Ground state of 25 particles with the Yukawa repulsion exp(−2r)/r on a prolate spheroid

25 identical classical particles lie on the spheroid ρ² + (z/2)² = 1 (ρ is the distance from the z axis). Each of the 300 pairs adds v = exp(−2r)/r, with r the straight-line distance. Enclose the lowest energy E₀ over all configurations.

Bounds are rounded outwards (lower ones down, upper ones up). Gaps come from the printed bounds, and shares of the gap are rounded so that they add up.

The tangent in r² at r = 2.89 gives v ≥ 0.0046918 − 0.0004338r² (rounded outwards). All points lie in a ball of squared radius 4, so Σ_pairs r² ≤ 2500, and E₀ ≥ 0.3. A regular 25-gon at ρ = 1 has the distances 0.251, 0.497, 0.736, 0.964, 1.176, 1.369, 1.541, 1.689, 1.81, 1.902, 1.965, 1.996. Unrounded, they give v = 2.416, 0.7435, 0.3115, 0.1511, 0.08103, 0.04725, 0.02976, 0.02022, 0.01481, 0.01171, 0.01001, 0.009249, so E₀ ≤ 96.2.

The best of 600 numerical descents (point group C2), with its particles grouped by place on the meridian, and with distances and energies from the unrounded positions:
particles | ρ | z | azimuths φ (°) | nearest r | Σv within
1 | 0.146 | 1.979 | 144 | 0.821 | 0
4 | 0.6 to 0.74 | 1.34 to 1.6 | 0 82 176 262 | 0.82 to 0.92 | 0.669
4 | 0.89 to 0.93 | 0.73 to 0.91 | 21 130 229 315 | 0.92 to 0.96 | 0.301
3 | 0.99 | 0.23 to 0.33 | 76 180 276 | 0.93 to 0.95 | 0.074
1 | 1 | 0 | 333 | 0.961 | 0
3 | 0.99 | −0.33 to −0.23 | 30 126 230 | 0.93 to 0.95 | 0.074
4 | 0.89 to 0.93 | −0.91 to −0.73 | 77 177 285 351 | 0.92 to 0.96 | 0.301
4 | 0.6 to 0.74 | −1.6 to −1.34 | 44 130 225 306 | 0.82 to 0.92 | 0.669
1 | 0.146 | −1.979 | 162 | 0.821 | 0
Pairs between rows add 11.060. The total, verified and rounded up, gives E₀ ≤ 13.15.

Let K(x, x′) = Σ_m K_m(s, s′) cos m(φ − φ′), s being the place on the meridian. If each K_m is a positive semidefinite form in a few functions of s, then Σ_ij K, with i = j included, is a sum of squares. Subtracting it and sharing the one-body terms among the pairs gives E₀ ≥ 300 min [v − 2K(x, x′) + W(x) + W(x′)] with W = −K(x, x)/24. With functions adapted to the trial configuration above, a semidefinite program picks K at sampled positions, and the minimum is then bounded rigorously on small cells that cover all positions. Its dual, the relaxed optimum, is a pair distribution that no configuration need have. The table gives its (uncertified) particle count and mean z in zones cut midway between the rows above. Gaps are relative to 25a|v′(a)| = 12.1, with a = 0.925 the median nearest distance.
functions for m = 0, 1, … | relaxed optimum | lower bound | gap | seconds
6 3 1 | 1.03 at 1.92, 2.64 at 1.59, 7.95 at 0.69, 0.86 at 0.44, 0.04 at −0.01, 0.63 at −0.45, 8.21 at −0.68, 2.18 at −1.56, 1.46 at −1.89 | 7.61 | 46% | 6.5
7 5 4 2 | 1.6 at 1.9, 3.11 at 1.33, 3.58 at 0.9, 3.33 at 0.35, 1.9 at ≈0, 2.74 at −0.35, 4.03 at −0.85, 3.14 at −1.34, 1.57 at −1.9 | 11.22 | 16% | 7.0
10 8 7 5 3 1 | 1.05 at 1.99, 4.27 at 1.4, 3.4 at 0.72, 3.47 at 0.33, 0.59 at 0.01, 3.43 at −0.32, 3.47 at −0.72, 4.27 at −1.4, 1.05 at −1.99 | 12.84 | 2.6% | 9.0
13 12 10 9 7 6 4 2 | 0.94 at 1.98, 4.17 at 1.43, 3.51 at 0.79, 2.95 at 0.35, 1.82 at ≈0, 2.86 at −0.34, 3.71 at −0.78, 4.1 at −1.44, 0.94 at −1.98 | 13.02 | 1.1% | 15
13 12 12 11 10 8 7 5 3 1 | 0.92 at 1.98, 4.17 at 1.44, 3.65 at 0.78, 2.91 at 0.33, 1.6 at 0.01, 3.01 at −0.33, 3.62 at −0.78, 4.2 at −1.43, 0.92 at −1.98 | 13.03 | 0.99% | 19

Of the best kernel's gap of 0.12 (with shares from unrounded values), 24% is the trial's Σ_ij K, led by m = 2 (6%), m = 3 (5%), m = 5 (5%) and m = 1 (4%). Passing from sampled positions to whole cells loses 40%, and the rest is pairs above the minimum.

The number n of particles with |z| < 2 cos(15π/32) ≈ 0.196 is 1 in the trial and 2.50 in the best kernel's relaxed optimum. Adding up the table's zones by their means would give 1.60, but the cut runs through a zone. Once n is fixed, pairs with two, one or no particles there can have separate minima. For n = 1 a new kernel gives 24 × 0.043407 + 276 × 0.043439 ≥ 13.03. One more kernel is made for n = 0 and one for n = 2 to 25 together (43 s in all), and each n takes the best bound from any kernel, the earlier ones included:
n | E, at least
0 to 13 | 13.03
14 to 19 | 13.04
20 to 23 | 13.05
24 to 25 | 13.06
No value of n is ruled out. In all, 13.03 ≤ E₀ ≤ 13.15, a gap of 0.99% against the tangent's 106%.